Exactly solvable pieces for the mixed-spin (1/2, 1) Heisenberg model on a modulated dice lattice, J = (−1, 1)

Spins 1/2 (A and C sites) and 1 (B sites) sit on an infinite dice lattice with a periodic pattern of couplings. Its 2D cell has nine sites (A, B1, B2, C1 to C6), and C1(0,−1) is C1 shifted by (0,−1) cells. Each cell's 18 bonds form two symmetry classes:
class 1, J₁ = −1: A–C1(0,−1), A–C2, A–C3, A–C4(0,−1), A–C5, A–C6 (making six-arm stars)
class 2, J₂ = 1: B1–C1, B1–C2, B1–C3, B1–C4, B1–C5(1,0), B1–C6(1,0), B2–C1(−1,0), B2–C2(−1,1), B2–C3, B2–C4, B2–C5, B2–C6(0,1) (making a connected net)
H = Σ J Sᵢ·Sⱼ counts each bond once, with ħ = 1. Bound the ground-state energy per site, e.

Decimal bounds are rounded outwards (lower ones down, upper ones up). Gaps and percentages come from the printed numbers.

Let cₖ be the mean of ⟨S·S⟩ over class k. The classes have 2/3 and 4/3 bonds per site, so e = −(2/3)c₁ + (4/3)c₂. An operator inequality on a small piece, averaged over its symmetry copies, constrains c₁ and c₂ in any state. Minimizing e under such constraints gives a lower bound. A piece's sites are numbered as listed, and a sum of spins shares its letter with its quantum number.

Single bonds allow −3/4 ≤ c₁ ≤ 1/4 for spins 1/2 and 1/2 and −1 ≤ c₂ ≤ 1/2 for spins 1/2 and 1, so e ≥ −3/2, with the optimum c = (1/4, −1).

Stars.
(a) On the six-arm star {B1, C1, C2, C3, C4, C5(1,0), C6(1,0)}, K = S₂+…+S₇ and T = S₁+K give S₁·K = (1/2)T(T+1) − (1/2)K(K+1) − 1, with minimum −4 at (K, T) = (3, 2) (next −3 at (2, 1), then −2 at (1, 0)). Its six bonds of class 2 give 6c₂ ≥ −4, which the last optimum's −6 violates.
By c₁ ≤ 1/4 and (a), e = (2/3)(−c₁) + (2/9)(6c₂) ≥ −1/6 − 8/9 = −19/18, now at c = (1/4, −2/3).

Complete multipartite pieces.
(b) On the square {C3, C4, B1, B2} (opposite corners first), K = S₁+S₂, L = S₃+S₄ and T = K+L give K·L = (1/2)T(T+1) − (1/2)L(L+1) − (1/2)K(K+1), with minimum −3 at (K, L, T) = (1, 2, 1) (next −2 at (1, 1, 0)). Its four bonds of class 2 give 4c₂ ≥ −3, which the last optimum's −8/3 satisfies.
They gain nothing, as c = (1/4, −2/3) still satisfies both inequalities kept for these pieces. The other is 2c₁ + 2c₂ ≥ −5/2, from equal weights on the square {C2, C3, A, B1} (opposite corners first).

Trial states give upper bounds.
Put B1 and B2 down and A, C1, C2, C3, C4, C5 and C6 up in every cell. Then 0 of 6 and 12 of 12 bonds are antiparallel, so c = (1/4, −1/2) and e ≤ −5/6 < −0.8333.
On each antiparallel bond, with i up and j down, now apply exp(−2iθ SˣᵢSʸⱼ), and write s = sin θ, u = cos θ. These gates commute, and a partner of spin S shortens a site's mean spin by u^(2S). Summing 2S over a site's partners gives m = 0 (A), 6 (B1, B2) and 4 (C1, C2, C3, C4, C5, C6). With g = uᵐ⁻¹, a gated bond's ⟨S·S⟩ is multiplied by gᵢgⱼ + s(gᵢ + gⱼ), and any other's by u^(2S) for each partner that its ends don't share:
  c₁ = (1/4)u⁴
  c₂ = −(1/2)u⁸ − (1/2)su³ − (1/2)su⁵
At s = 0.19, c ≈ (0.23228, −0.60818) and e ≤ −0.9657.

Each row keeps the pieces above it, except in the last column. Gaps run from the exact fractions above to the −0.9657 of the gated state, relative to its magnitude.
pieces added | inequalities kept for these pieces (the strongest for each left side) | e ≥ | gap | e ≥ from these and single bonds
single bonds | 4 | −1.5000 | 55% | −1.5000
stars | 4 | −1.0556 | 9.3% | −1.0556
complete multipartite pieces | 2 | −1.0556 | 9.3% | −1.1667
The last column also rests on:
  for complete multipartite pieces, e = (2/3)(−c₁) + (1/3)(4c₂) ≥ −1/6 − 1 = −7/6
Of the inequalities kept in all rows together, three aren't printed above, as no bound in the table needs them.

So −1.0556 ≤ e ≤ −0.9657. The gated state leaves slack 0.0177 in c₁ ≤ 1/4 and 0.3509 in (a). Multiplied by 2/3 and 2/9, that is 13% and 87% of the gap of 0.0899. With e ≤ −0.9657, single bonds and the lettered inequalities force c₁ ≥ 0.115; −0.667 ≤ c₂ ≤ −0.599. Separable pairs have c₂ ≥ −1/2, so there are entangled bonds in class 2.